Moment hierarchy for the spin-1/2 Heisenberg model on a six-coordinated hexagonal net, J = (1, 1)

Spins 1/2 sit on an infinite six-coordinated hexagonal net. Its 3D cell has six sites (A1 to A6), and A3(0,1,0) is A3 shifted by (0,1,0) cells. Each cell's 18 bonds form two symmetry classes:
class 1, J₁ = 1: A1–A2, A1–A6, A2–A6, A3–A4, A3–A5, A4–A5 (making triangles)
class 2, J₂ = 1: A1–A3(0,1,0), A1–A3(0,1,1), A1–A4(−1,0,0), A1–A4(−1,0,1), A2–A3, A2–A3(0,0,1), A2–A5(−1,0,0), A2–A5(−1,0,1), A4–A6, A4–A6(0,0,−1), A5–A6(0,−1,0), A5–A6(0,−1,−1) (making one-dimensional strands)
H = Σ J Sᵢ·Sⱼ counts each bond once, with ħ = 1. Bound the ground-state energy per site, e.

Bounds and proved ranges are rounded outwards (lower ends down, upper ends up), and a tiny safety margin can shift even round values. Gaps and percentages come from the printed numbers.

Let c₁, c₂ be the means of ⟨S·S⟩ over each class. Then e = c₁ + 2c₂. Adding angular momenta shows 2c₁ + 4c₂ ≥ −2 on a six-arm star (A1, A2, A6, A3(0,1,0), A4(−1,0,0), A3(0,1,1), A4(−1,0,1)). Multiplying by 0.5 gives e ≥ −1.0000.

Any state bounds e from above. These repeat a unit along the given cell vectors, perhaps with commuting or disjoint gates on top, so that interval arithmetic can evaluate them on the infinite lattice.
optimized unit | repeated by | e ≤
18 unentangled spins | (2,1,0) (1,2,0) (0,0,1) | −0.625 + 10⁻⁶
18 spins with 54 commuting gates exp(−iθSᶻSᶻ), one a bond, in local axes | (2,1,0) (1,2,0) (0,0,1) | −0.7610
one 12-site and one 6-site cluster | (2,1,0) (1,2,0) (0,0,1) | −0.6825
one 12-site and one 6-site cluster joined by four 4-site and one 2-site gate | (2,1,0) (1,2,0) (0,0,1) | −0.7244

The matrix ⟨P†Q⟩ over any list of operators is positive semidefinite in every state. A ground state averaged over symmetries keeps its energy, so entries can be equated under translations and 24 point operations, and many vanish or coincide by spin symmetries and time reversal. Optimizing over the remaining entries, or moments, is a semidefinite program, whose dual certificate is verified in interval arithmetic. The list is centred on A1, with 1 included, and reach is the sum of an operator's sites' distances from the centre, in bonds. For example, with A1, A2, A3(0,1,0) as sites 0 to 2, the matrix's real part, summed over components, includes
P \ Q | S₀ | S₁ | S₂ | iS₀×S₁ | iS₀×S₂
S₀ | 3/4 | c₁ | c₂ | −c₁ | −c₂
S₁ | c₁ | 3/4 | ⟨S₁·S₂⟩ | c₁ | 0
S₂ | c₂ | ⟨S₁·S₂⟩ | 3/4 | 0 | c₂
iS₀×S₁ | −c₁ | c₁ | 0 | 3/8 − (1/2)c₁ | (1/2)⟨S₁·S₂⟩
iS₀×S₂ | −c₂ | 0 | c₂ | (1/2)⟨S₁·S₂⟩ | 3/8 − (1/2)c₂

rung | operators added (how many) | moments | e ≥ | relative gap to −0.7610 | uncertified c₁, c₂ | seconds
1 | Sᵢ to reach 1 (7) | 7 | −1.8751 | 146% | −0.38, −0.75 | <0.1
2 | Sᵢ to reach 3 (71) | 87 | −1.8751 | 146% | −0.38, −0.75 | <0.1
3 | Sᵢ·Sⱼ on bonds to reach 4 (41) | 178 | −1.2232 | 61% | −0.24, −0.49 | 0.1
4 | Sᵢ×Sⱼ on bonds to reach 4 (41) | 356 | −0.8526 | 12% | −0.19, −0.33 | 0.2
5 | rank-2 SᵢSⱼ on bonds to reach 4 (41) | 356 | −0.8526 | 12% | −0.19, −0.33 | 0.3
6 | products of spins two steps apart to reach 2 (102) | 982 | −0.8357 | 9.8% | −0.18, −0.33 | 1
7 | three-spin products to reach 2 (60) | 1217 | −0.8333 | 9.5% | −0.18, −0.33 | 2
8 | Sᵢ to reach 4 (147); Sᵢ×Sⱼ on bonds to reach 5 (121); products of spins two steps apart to reach 3 (138); three-spin products to reach 3 (172) | 4296 | −0.8213 | 7.9% | −0.17, −0.33 | 38
Rank 2 is the symmetric traceless part of the tensor product, and pairs two steps apart get all three products. Three-spin products live on connected triples, as Sᵢ(Sⱼ·Sₖ) and Sᵢ·(Sⱼ×Sₖ). The levels of a four-arm star require 4c₂ ≥ −1.5, but rungs 1, 2 and 3 have −3.00, −3.00 and −1.96. Rung 4 has −1.32.

Starting from rung 7's −0.8333, each group of operators is either dropped or extended by one shell, and the extensions' gains were used to choose rung 8:
operators | e ≥ if dropped | next reach (how many) | moments | e ≥ if extended
Sᵢ | −0.8591 | 4 (147) | 2135 | −0.8303
Sᵢ·Sⱼ on bonds | −0.8342 | 5 (121) | 1766 | −0.8332
Sᵢ×Sⱼ on bonds | −0.8502 | 5 (121) | 2313 | −0.8281
rank-2 SᵢSⱼ on bonds | −0.8333 | 5 (121) | 2862 | −0.8333
products of spins two steps apart | −0.8480 | 3 (138) | 1427 | −0.8323
three-spin products | −0.8357 | 3 (172) | 1698 | −0.8298
Dropping Sᵢ costs most, 0.0258 or 36% of that rung's gap. Of the extensions that were run, that of Sᵢ×Sⱼ on bonds gains most, 0.0052 or 7.2% of that rung's gap. Adding Sᵢ·Sⱼ on bonds gained 0.6519 at first, but only 0.0009 of that is lost by dropping them now.

Rung 8 raises the −1.0000 worked out above to −0.8213, with a separate certificate that isn't printed. So −0.8213 ≤ e ≤ −0.7610, which is 0.1360 to 0.1963 below the unentangled state's −0.625. Diagonalizing 18 sites with periods (1,1,−1) (1,0,1) (0,1,1) gives an uncertified −0.5819, which the upper bound rules out for the infinite lattice. Minimizing and maximizing a mean under rung 7 and e ≤ −0.7610 bounds it too.
symmetry-averaged mean | rung 8, uncertified | best trial state | proved range
c₁ | −0.170 | −0.147 | −0.241 to −0.057
c₂ | −0.326 | −0.307 | −0.352 to −0.260
S·S on A1–A2(0,1,0) (2 steps) | 0.213 | not run | ≥ 0.043
S·S on A1–A5(−1,0,0) (2 steps) | 0.115 | not run | 0.017 to 0.177
S·S on A1–A2(0,0,1) (3 steps) | −0.106 | not run | −0.204 to 0.038
S·S on A1–A5(−1,1,0) (3 steps) | −0.205 | not run | −0.351 to 0.050
S·S on A1–A5(−1,0,−1) (4 steps) | 0.100 | not run | not run

At other values of J₂, rung 7 and a state with commuting gates, its repeating unit and angles chosen afresh for each row, give these bounds, beside the rung's uncertified means:
J₂ | e ≥ | e ≤ | relative gap | c₁ | c₂ | S·S on A1–A2(0,1,0)
0.25 | −0.3714 | −0.3305 | 12% | −0.24 | −0.27 | 0.19
0.5 | −0.5154 | −0.4642 | 11% | −0.21 | −0.30 | 0.20
0.75 | −0.6713 | −0.6094 | 10% | −0.19 | −0.32 | 0.21
1.25 | −0.9990 | −0.9156 | 9.1% | −0.16 | −0.33 | 0.21
1.5 | −1.1671 | −1.0718 | 8.9% | −0.15 | −0.34 | 0.22
2 | −1.5077 | −1.3869 | 8.7% | −0.14 | −0.34 | 0.22